Closed-form bounds for a C₂₂H₁₆ hydrocarbon with four hexagons in the Hubbard model

The molecule is C₂₂H₁₆, with the SMILES C=C1C=CC(=CC2=CC=C3C=CC4=CC=CC=C4C3=C2)C=C1. Its 22 carbons, numbered in that order, have one π orbital each, and the 25 bonds are 1–2–…–20, 21–22, 2–22, 5–21, 7–20, 10–19 and 13–18. The Hamiltonian is H = −t Σ hᵢⱼ + U Σ nᵢ↑nᵢ↓, where hᵢⱼ = Σσ (c†ᵢσ cⱼσ + h.c.) hops along a bond. Here t = 1 and U = 1, so energies are in units of t.

We bracket E₀, the lowest energy of this finite lattice model with 22 π electrons, from the bond graph and its spectrum. Working figures are rounded, while bounds come from interval arithmetic.

Bounds are rounded outwards (lower ones down, upper ones up), and working figures to the nearest. Gaps and percentages come from the printed bounds, and a percentage after “at least” is rounded down.

The graph is bipartite, with the 11 atoms 1, 3, 5, 7, 9, 11, 13, 15, 17, 19 and 22 on one sublattice and 11 on the other, so by Lieb's theorem the ground state has spin 0. Its adjacency matrix A has no zero eigenvalues, and the eigenvalues are ±x, where y = x² solves y¹¹ − 25y¹⁰ + 265y⁹ − … − 25 = 0. So x = 2.4573, 2.2173, 1.9957, 1.6775, 1.4370, 1.3004, 1.1723, 1, 0.7697, 0.6851 and 0.2373. Dropping the repulsion gives E₀ ≥ −2Σx ≥ −29.900.

At half filling the repulsion equals 0.5Σ(nᵢ − 1)². Shared equally among each atom's bonds, it leaves 25 dimers, whose lowest states are singlets at w/2 − √(w²/4 + 4), with w the mean of 1/degree over the two ends.

degrees | bonds | w | energy ≥
1 and 3 | 1 | 2/3 | −1.6943
2 and 2 | 7 | 1/2 | −1.7656
2 and 3 | 14 | 5/12 | −1.8025
3 and 3 | 3 | 1/3 | −1.8403

These add up to −44.8094, worse than dropping the repulsion. Give each atom all of its repulsion and half of each hop. Its d neighbours act as one orbital with hopping √d/2, so that star's lowest energy is 0.25 − √(0.0625 + d). With one of degree 1, 14 of degree 2 and seven of degree 3, E₀ ≥ −0.7808 − 14×1.1862 − 7×1.5000 = −27.8876.

Langer and Mattis's bound splits H − 5.5 by spin, into two copies of Tσ + 0.25Σsᵢ(nᵢσ − ½), where Tσ is one spin's hopping and sᵢ = 2nᵢ,−σ − 1 = ±1 is conserved. With s the diagonal matrix of those signs, each is at least −½tr√(A² + 0.0625 − 0.25(As + sA)). Changing sign on one sublattice reverses only the last term, so by concavity it can be dropped:
E₀ ≥ 5.5 − tr√(A² + 0.0625) ≈ 5.5 − 2(2.4700 + 2.2313 + 2.0113 + 1.6960 + 1.4586 + 1.3242 + 1.1987 + 1.0308 + 0.8093 + 0.7293 + 0.3447) = −25.1084, and the certified bound is E₀ ≥ −25.109.

From above, the free determinant has double occupancy 1/4 on each atom, so E₀ ≤ 5.5 − 2Σx ≤ −24.399.

The free determinant Φ can also be mixed with Σ(nᵢ↑ − ½)(nᵢ↓ − ½)Φ. Φ's bond orders pᵢⱼ = (sign A)ᵢⱼ are 0.741 (1–2), 0.463 (2–3), 0.801 (3–4), 0.483 (4–5), 0.658 (5–6), 0.491 (6–7), 0.542 (7–8), 0.607 (7–20), 0.734 (8–9), 0.557 (9–10), 0.520 (10–11), 0.529 (10–19), 0.764 (11–12), 0.508 (12–13), 0.574 (13–14), 0.541 (13–18), 0.706 (14–15), 0.624 (15–16), 0.699 (16–17), 0.593 (17–18), 0.455 (18–19) and 0.614 (19–20) up to symmetry. Before rounding, they have Σp⁴ = 3.991 over all pairs and Σp³ = 5.895 over bonds. By Wick's theorem the new state has norm² v = (22 + 2×3.991)/16 = 1.874, and lies (29.899 + 2×5.895)/(4v) = 5.561 above Φ. This two-state mixture has about −24.399 + 2.7805 − √(2.7805² + v), and gives E₀ ≤ −24.717.

With the two-state mixture, −25.109 ≤ E₀ ≤ −24.717, a gap of 1.6% of that state's binding energy from separate atoms. A matrix-product state of bond dimension 200 reaches −24.783, so at least 16% of that gap is on the upper side. Redoing the closed-form constructions at other U gives:

U | E₀ ≥ | ≤ free determinant | ≤ two-state mixture | gap to the best of these
0.25 | −28.572 | −28.524 | −28.545 | 0.095%
0.5 | −27.337 | −27.149 | −27.232 | 0.39%
2 | −21.431 | −18.899 | −20.020 | 7.0%
3 | −18.541 | −13.399 | −15.578 | 19%
4 | −16.238 | −7.899 | −11.259 | 44%